Exactly solvable pieces for the spin-2 Heisenberg model on the rectangular lattice, J = (1, 1/4)

Spins 2 sit on the infinite rectangular lattice (a square lattice of coupled chains). Its 2D cell has one site (A), and A(1,0) is A shifted by (1,0) cells. Each cell's two bonds form two symmetry classes:
class 1, J₁ = 1: A–A(1,0) (making chains)
class 2, J₂ = 1/4: A–A(0,1) (making chains)
H = Σ J Sᵢ·Sⱼ counts each bond once, with ħ = 1. Bound the ground-state energy per site, e.

Decimal bounds are rounded outwards (lower ones down, upper ones up). Gaps and percentages come from the printed numbers.

Let cₖ be the mean of ⟨S·S⟩ over class k. The classes have 1 and 1 bonds per site, so e = c₁ + (1/4)c₂. An operator inequality on a small piece, averaged over its symmetry copies, constrains c₁ and c₂ in any state. Minimizing e under such constraints gives a lower bound. A piece's sites are numbered as listed, and a sum of spins shares its letter with its quantum number.

Single bonds allow −6 ≤ c₁, c₂ ≤ 4, so e ≥ −15/2, with the optimum c = (−6, −6).

Stars.
(a) On the two-arm star {A, A(1,0), A(−1,0)}, K = S₂+S₃ and T = S₁+K give S₁·K = (1/2)T(T+1) − (1/2)K(K+1) − 3, with minimum −10 at (K, T) = (4, 2) (next −8 at (3, 1), then −7 at (4, 3)). Its two bonds of class 1 give 2c₁ ≥ −10, which the last optimum's −12 violates.
(b) On the three-arm star {A, A(1,0), A(−1,0), A(0,1)}, K = S₂+S₃+S₄ and T = S₁+K give S₁·K = (1/2)T(T+1) − (1/2)K(K+1) − 3, with minimum −14 at (K, T) = (6, 4) (next −12 at (5, 3), then −10 at (4, 2)). Its bonds 1–2, 1–3 (class 1) and 1–4 (class 2) give 2c₁ + c₂ ≥ −14, which the last optimum's −18 violates.
By (a) and (b), e = (1/4)(2c₁) + (1/4)(2c₁ + c₂) ≥ −5/2 − 7/2 = −6, now at c = (−5, −4).

Complete multipartite pieces.
(c) On the square {A, A(1,1), A(1,0), A(0,1)} (opposite corners first), K = S₁+S₂, L = S₃+S₄ and T = K+L give K·L = (1/2)T(T+1) − (1/2)L(L+1) − (1/2)K(K+1), with minimum −20 at (K, L, T) = (4, 4, 0) (next −19 at (4, 4, 1)). Its bonds 1–3, 2–4 (class 1) and 1–4, 2–3 (class 2) give 2c₁ + 2c₂ ≥ −20, which the last optimum's −18 satisfies.
They gain nothing, as c = (−5, −4) still satisfies the one inequality kept for these pieces.

Trial states give upper bounds.
Put A up, reversing with each step along the first or second axis. Then 1 of 1 and 1 of 1 bonds are antiparallel, so c = (−4, −4) and e ≤ −5.
On each antiparallel bond of class 1, with i up and j down, now apply exp(−2iθ SˣᵢSʸⱼ), and write s = sin θ, u = cos θ. These gates commute, and a partner of spin S shortens a site's mean spin by u^(2S). Summing 2S over a site's partners gives m = 8. With g = uᵐ⁻¹, a gated bond's ⟨S·S⟩ is multiplied by gᵢgⱼ + s(gᵢ + gⱼ), and any other's by u^(2S) for each partner that its ends don't share:
  c₁ = −4u¹⁴ − 8su⁷
  c₂ = −4u¹⁶
At s = 0.11, c ≈ (−4.5165, −3.6288) and e ≤ −5.4237.

Each row keeps the pieces above it, except in the last column. Gaps run from the exact fractions above to the −5.4237 of the gated state, relative to its magnitude.
pieces added | inequalities kept for these pieces (the strongest for each left side) | e ≥ | gap | e ≥ from these and single bonds
single bonds | 4 | −7.5000 | 38% | −7.5000
stars | 5 | −6.0000 | 11% | −6.0000
complete multipartite pieces | 1 | −6.0000 | 11% | −7.0000
The last column also rests on:
  for complete multipartite pieces, e = (3/4)c₁ + (1/8)(2c₁ + 2c₂) ≥ −9/2 − 5/2 = −7
Of the inequalities kept in all rows together, three aren't printed above, as no bound in the table needs them.

So −6.0000 ≤ e ≤ −5.4237. The gated state leaves slack 0.9670 in (a) and 1.3382 in (b). Multiplied by 1/4 and 1/4, that is 42% and 58% of the gap of 0.5763. With e ≤ −5.4237, the inequalities above force −5.000 ≤ c₁ ≤ −3.923; c₂ ≤ −1.694.

Varying J₂ alone also uses:
  c₁ + 2c₂ ≥ −14, from equal weights on the three-arm star {A, A(1,0), A(0,1), A(0,−1)}
  2c₁ + 2c₂ ≥ −18, from equal weights on the four-arm star {A, A(1,0), A(−1,0), A(0,1), A(0,−1)}
The bound is then a broken line:
J₂ | optimal c | e ≥
0 to 1 | (−5, −4) | −5 − 4J₂
1 to 2 | (−4, −5) | −4 − 5J₂